The hyperfine ground state of an organic triplet with 14 nuclei

A spin 1, S₁, has H = Σ A S₁·I (model values, MHz) with 4 × ¹⁴N (I = 1, A = 24), 2 × ¹⁴N (I = 1, A = 10), 1 × ¹H (I = 1/2, A = 6), 2 × ¹⁴N (I = 1, A = 1), 4 × ¹⁴N (I = 1, A = −12) and 1 × ¹⁴N (I = 1, A = −50). Bound the lowest energy E₀.

Bounds are rounded outwards (lower ones down, upper ones up), term by term in the sums for δ. Errors come from the printed bounds.

E₀ is at least the sum of the minima of H's parts, and for spins a ≤ b a dot product lies between −a(b+1) and ab. Nucleus by nucleus, E₀ ≥ −4×24×1×(1 + 1) − 2×10×1×(1 + 1) − 6×(1/2)×(1 + 1) − 2×1×1×(1 + 1) − 4×12×1×1 − 50×1×1 = −340.

Call the groups' total spins S₂ to S₇. A star of bonds has no sign problem, so by Perron–Frobenius the ground state has each at its largest size, K = 4×1 = 4 for S₂, 2×1 = 2 for S₃, 1/2 for S₄, 2×1 = 2 for S₅, 4×1 = 4 for S₆ and 1 for S₇. Lieb–Mattis gives its total spin, S = |4 + 2 + 1/2 + 2 − 4 − 1 − 1| = 5/2. The collinear state gives E₀ ≤ −1×(24×4 + 10×2 + 6×1/2 + 1×2 + 12×4 + 50×1) = −219, and group by group E₀ ≥ −24×1×(4 + 1) − 10×1×(2 + 1) − 6×(1/2)×(1 + 1) − 1×1×(2 + 1) − 12×1×4 − 50×1×1 = −257.

Slice the couplings into nested layers, each with one coupling to a sum of spins S(…):
  14 S₁·S₂ ≥ −14×1×(4 + 1) = −70
  4 S₁·S(2,3) ≥ −4×1×(6 + 1) = −28
  5 S₁·S(2,3,4) ≥ −5×1×(13/2 + 1) = −37.5
  S₁·S(2,3,4,5) ≥ −1×1×(17/2 + 1) = −9.5
  −12 S₁·S₆ ≥ −12×1×4 = −48
  −50 S₁·S₇ ≥ −50×1×1 = −50
So E₀ ≥ −243.

The negative couplings give at least −98, and the positive ones can be treated better. Split S₁ into 2 spins 1/2, and minimize each alone. For spin 1/2 and A > 0 the ground state has every group up and the central spin down, mixed with single flip-flops. Its energy is −ΣAK/2 − δ, where the secular equation reads δ = Σ A²K/(2ΣAK + 2δ − A). Here 2ΣAK = 242 and A²K = 24²×4 = 2304, 10²×2 = 200, 6²×1/2 = 18, 1²×2 = 2. The right side falls with δ, so upper and lower bounds alternate, starting from half the largest A:
  δ ≤ 12 gives δ ≥ 2304/242 + 200/256 + 18/260 + 2/265 ≥ 9.52 + 0.78 + 0.06 + 0.007 = 10.367
  δ ≥ 10.367 gives δ ≤ 2304/238.734 + 200/252.734 + 18/256.734 + 2/261.734 ≤ 9.66 + 0.8 + 0.08 + 0.008 = 10.548
  δ ≤ 10.548 gives δ ≥ 2304/239.096 + 200/253.096 + 18/257.096 + 2/262.096 ≥ 9.636 + 0.79 + 0.07 + 0.007 = 10.503
  δ ≥ 10.503 gives δ ≤ 2304/239.006 + 200/253.006 + 18/257.006 + 2/262.006 ≤ 9.64 + 0.791 + 0.071 + 0.008 = 10.51
So E₀ ≥ −98 − 2×(242/4 + 10.51) = −240.02.

From above, couple spins of sizes a and b to c (a ⊗ b → c), step by step. In a coupled state Sᵢ acts as gᵢS(X) (projection theorem), with g = 1 at first. Joining X to Y adds the energy G times the product S(X)·S(Y), where G = Σ A gᵢgⱼ over the bonds between them:
  Align S(1,6,7) to 6: g = 1/6 for spin 1 and 2/3 for spin 4, inner bonds −12×4 − 50×1 = −98.
  Align S(2,3,4) to 13/2: g = 1/13 for spin 1/2, 4/13 for spin 2 and 8/13 for spin 4.
  S(1,6,7) with S(2,3,4), 6 ⊗ 13/2 → 1/2: product (0.75 − 42 − 48.75)/2 = −45, G = 24×(1/6)×(8/13) + 10×(1/6)×(4/13) + 6×(1/13)×(1/6) = 119/39, energy −1785/13; g scales by (42 − 45)/0.75 = −4 and 5.
  S(1,2,3,4,6,7) with S₅, 1/2 ⊗ 2 → 5/2: product (8.75 − 0.75 − 6)/2 = 1, G = 1×(−2/3) = −2/3, energy −2/3.
So E₀ ≤ −98 − 1785/13 − 2/3 = −9203/39, with S = 5/2.

Diagonalizing 2775 states certifies −238.21 ≤ E₀ ≤ −238.20 MHz. Measured from the upper end, and relative to the 19.2 that it gains below the collinear state, the errors are 530% for nuclei, 97.9% for groups, 25% for layers, 9.5% for δ and 12% for the coupled state. At total Sᶻ = 5/2, ⟨Sᶻ⟩ ≈ −0.567 for S₁, 2.446 for S₂, 1.349 for S₃, 0.365 for S₄, 1.921 for S₅, −2.434 for S₆ and −0.581 for S₇, which add up to it apart from rounding.